What does it cost to align the spins of Ru⁴⁰⁺?

Ru⁴⁰⁺ (beryllium-like ruthenium) has 4 electrons and a fixed nucleus, with H = Σᵢ(−½∇ᵢ² − 44/rᵢ) + W (continuum, nonrelativistic, atomic units), where W sums 1/rᵢⱼ over 6 pairs. Bound the lowest energy E(S) at total spin S = 0, 1 and 2, and compare it with the ground state's, E₀.

Bounds, including those on the percentage cost of full polarization, are rounded outwards (lower ones down, upper ones up). Gaps and percentages come from the printed numbers.

The Hartree–Fock determinant 1s² 2s² ¹S gives E₀ ≤ −2351.6. A multiplet of spin S or more has a component with 2 + S electrons up and 2 − S down, which fill levels separately. Without W, shell n holds n² of each at −968/n²:

S | up, by shell | down, by shell | Σ 1/(2n²) | E(S) ≥
0 | 1 + 1 | 1 + 1 | 5/4 | −2420.0
1 | 1 + 2 | 1 | 5/4 | −2420.0
2 | 1 + 3 | 0 | 7/8 | −1694.0

This already excludes S = 2 for the ground state. Smearing the 4 electrons to Gaussians of width s lowers their repulsion, and their difference from a screening charge (charges q shaped like exp(−r²/a²)) has a positive Coulomb energy. Dropping that square gives Onsager's inequality W ≥ Σᵢu(rᵢ) − D, with u(r) = maxₛ[Σq erf(r/√(a² + s²))/r − 1/(√(2π)s)] and D = ΣΣqq′/√(π(a² + a′²)). That leaves independent electrons, whose lowest levels we add up. In −½∇² − 44/r + u with no condition on the spin, (q, a) = (1.83, 0.039), (2.13, 0.14) gives D ≤ 77.45 and, per electron, the lower bounds 1s² −928.68, 2s² −220.53, so E₀ ≥ −2298.42 − 77.45 ≥ −2375.9.

Refitting the screening for each S, and taking a determinant of that spin, brackets each excitation energy:

S | determinant | E(S) ≤ | E(S) ≥ | E(S) − E₀
0 | 1s² 2s² | −2351.6 | −2375.9 | 0 to 24.3
1 | 1s² 2s 2p | −2349.4 | −2373.2 | 0 to 26.5
2 | 1s 2s 2p² | −1647.5 | −1659.0 | 692.6 to 728.4

Here are the certificates for two of these rows. For S = 1, (q, a) = (1.9, 0.04), (2.05, 0.13) and D ≤ 81.22 (the unrounded sum of self-energies near 36.0, 12.9 and a cross term near 32.3). For S = 2, (q, a) = (1.38, 0.057), (2.58, 0.14) and D ≤ 58.88 (the unrounded sum of self-energies near 13.3, 19.0 and a cross term near 26.6). Lower bounds on the filled levels:

subshell | S = 1 | S = 2
1s | 1↑ 1↓ −927.32 | 1↑ −937.73
2s | 1↑ −220.05 | 1↑ −222.18
2p | 1↑ −217.21 | 2↑ −220.09

So E(1) ≥ −2291.90 − 81.22 ≥ −2373.2 and E(2) ≥ −1600.09 − 58.88 ≥ −1659.0. As −1659.0 > −2351.6, every ground state of Ru⁴⁰⁺ has S ≤ 1. S = 1 is not excluded: its determinant is 2.2 above the best one, but its gap is 23.8. Between neighbouring rows the bounds prove E(1) < E(2).

Each gap, split by evaluating the steps in the determinant, against its exchange energy X (uncertified):

S | gap | smearing loss | dropped square | the rest | X | gap/X
0 | 24.3 | 14.1 | 10.0 | 0.2 | 35.5 | 0.68
1 | 23.8 | 13.6 | 9.9 | 0.3 | 37.1 | 0.64
2 | 11.5 | 5.2 | 6.1 | 0.2 | 30.3 | 0.38

From S = 0 to 2 the antiparallel pairs, which no Fermi hole keeps apart, go from 4 to 0, and the smearing loss from 40% to 17% of X. Full polarization costs between 29.4% and 30.7% of the total binding energy.